Pairing of 6 active electrons in shells of a circular disc: quasi-spin bounds

Above six frozen levels, the model keeps seven levels at ε = 0, 1.3, 1.7, 1.9, 3.7, 4.1, 4.5 (in model units), with room for 2, 2, 1, 2, 2, 2, 2 time-reversed pairs. Of the 6 electrons, one in level 5 and one in level 7 stay unpaired (seniority 2), and their fixed energy 8.2 is left out. With p_j pairs in level j, and S₊ = Σ S_j₊ creating a pair in any state,
H = 2.6 p₂ + 3.4 p₃ + 3.8 p₄ + 7.4 p₅ + 8.2 p₆ + 9 p₇ − G S₊S₋, G = 2.
Bound the lowest energy E in this sector.

Bounds are rounded outwards (lower ones down, upper ones up), and the terms that go into them to the safe side. Gaps come from the printed numbers, unless stated otherwise.

Blocking leaves Ω = 2, 2, 1, 2, 1, 2, 1 places for 2 pairs. The levels are quasi-spins 1, 1, 1/2, 1, 1/2, 1, 1/2, with S_j₊S_j₋ = p_j(Ω_j − p_j + 1). The Fermi sea p = (2, 0, 0, 0, 0, 0, 0) gives E ≤ 0 − 2·(2·1) = −4. The total quasi-spin is ≤ 11/2, so its Casimir gives S₊S₋ ≤ 2·10 = 20 and E ≥ 0 − 2·20 = −40. The state φ that attains 20 fills each level to 2/11, and has energy (2/11)·49 − 40 ≤ −31.09.

Cooper pairs as bosons. Since p_j ≥ S_j₊S_j₋/Ω_j, Cauchy–Schwarz shows that each pair has at least the energy z, for any z < 0 with G Σ Ω_j/(2ε_j − z) ≤ 1. At z = −17.975 that sum is 2·(2/17.975 + 2/20.575 + 1/21.375 + 2/21.775 + 1/25.375 + 2/26.175 + 1/26.975) < 1, so E ≥ 2·(−17.975) ≥ −35.95.

Two-level pieces. Write H as a sum of six pieces, each with one step of the spectrum and a share of G, so that E is at least the sum of their minima. With q pairs above level k, a piece is tridiagonal in q, for two quasi-spins that Perron–Frobenius makes maximal.
k | piece | quasi-spins | q | lowest ≥
1 | 2.6 q − 0.64 S₊S₋ | 1, 9/2 | 0 to 2 | −8.853
2 | 0.8 q − 0.22 S₊S₋ | 2, 7/2 | 0 to 2 | −3.499
3 | 0.4 q − 0.1 S₊S₋ | 5/2, 3 | 0 to 2 | −1.629
4 | 3.6 q − 0.82 S₊S₋ | 7/2, 2 | 0 to 2 | −14.323
5 | 0.8 q − 0.16 S₊S₋ | 4, 3/2 | 0 to 2 | −2.873
6 | 0.8 q − 0.06 S₊S₋ | 5, 1/2 | 0 to 1 | −1.131
Piece 1 has diagonal (−1.28, −4.44, −5.04) and off-diagonal −0.64·(√18, √32). Shifted by 8.853, its pivots are 7.57, 3.44, 0.0021 > 0.
Piece 2 has diagonal (−1.32, −1.62, −1.04) and off-diagonal −0.22·(√42, √48). Shifted by 3.499, its pivots are 2.18, 0.946, 0.0034 > 0.
Piece 6 has diagonal (−1.08, 0.14) and off-diagonal −0.06·(√18). Shifted by 1.131, its pivots are 0.0510, 0.00041 > 0.
Summing all six, E ≥ −32.308.

Schur complement. The state φ draws 2 of 11 places without replacement, so its energy variance is (2·9/10)·[324.2/11 − (49/11)²] ≤ 17.334. Orthogonal to φ the quasi-spin is ≤ 9/2, so S₊S₋ ≤ 1·9 and H ≥ 0 − 2·9 = −18. With φ's energy rounded down, the lower root of (−31.091 − E)(−18 − E) = 17.334 gives E ≥ −32.303.

Barta. No off-diagonal element of H is positive, so E is at least the least local energy Hψ/ψ of any ψ > 0. With the amplitude Π x_j^p_j on each placement of the 2 pairs, Hψ/ψ = Σ 2ε_j p_j − G[2 + (Σ p_j/x_j)(Σ (Ω_j − p_j) x_j)]. For x = 1, 0.8736, 0.8409, 0.8255, 0.7083, 0.6868, 0.6663, the five lowest of the 25 fillings p and the highest are
(0, 2, 0, 0, 0, 0, 0): 5.2 − 2·(2 + 2.28938·7.2401) ≥ −31.951
(2, 0, 0, 0, 0, 0, 0): 0 − 2·(2 + 2·6.9873) ≥ −31.950
(0, 0, 1, 1, 0, 0, 0): 7.2 − 2·(2 + 2.40059·7.3209) ≥ −31.949
(0, 0, 0, 2, 0, 0, 0): 7.6 − 2·(2 + 2.42278·7.3363) ≥ −31.949
(0, 1, 1, 0, 0, 0, 0): 6 − 2·(2 + 2.3339·7.2728) ≥ −31.948
(1, 0, 0, 0, 0, 0, 1): 9 − 2·(2 + 2.50083·7.321) ≥ −31.618
So E ≥ −31.951.

The projected BCS state (S₁₊ + 0.88 S₂₊ + 0.84 S₃₊ + 0.83 S₄₊ + 0.71 S₅₊ + 0.69 S₆₊ + 0.67 S₇₊)²|blocked⟩/2! has a squared norm of about 25.6, the t² coefficient of (1 + t)² (1 + 0.7744 t)² (1 + 0.7056 t) (1 + 0.6889 t)² (1 + 0.5041 t) (1 + 0.4761 t)² (1 + 0.4489 t). It has ⟨p⟩ ≈ 0.510, 0.409, 0.188, 0.368, 0.138, 0.262, 0.124 and, from unrounded values, Σ 2ε_j⟨p_j⟩ ≤ 7.39371 and ⟨S₊S₋⟩ ≥ 19.629562, so E ≤ 7.39371 − 2·19.629562 ≤ −31.8654. Barta's least and greatest local energies Hψ/ψ for a converged ψ > 0 (25 components, 20 ms) give −31.8659 ≤ E ≤ −31.8658, with ⟨p⟩ ≈ 0.512, 0.407, 0.190, 0.368, 0.138, 0.261, 0.123. That upper bound is a gain of 27.8658 on the sea, of which this projected state misses 0.0014%.

The column G = 2 gives the gap from each lower bound above to −31.8658, as a share of that gain. The other two use their own gains, and retuned, unrounded bounds.
method | G = 0.5 | G = 2 | G = 8 | time
Casimir | 208% | 29% | 6.4% | <1 ms
bosons | 44% | 15% | 4.2% | 0.2 s
two-level pieces | 34% | 1.6% | 0.085% | 0.2 s
Schur | 115% | 1.6% | 0.016% | <1 ms
Barta | 10% | 0.31% | 0.016% | 30 ms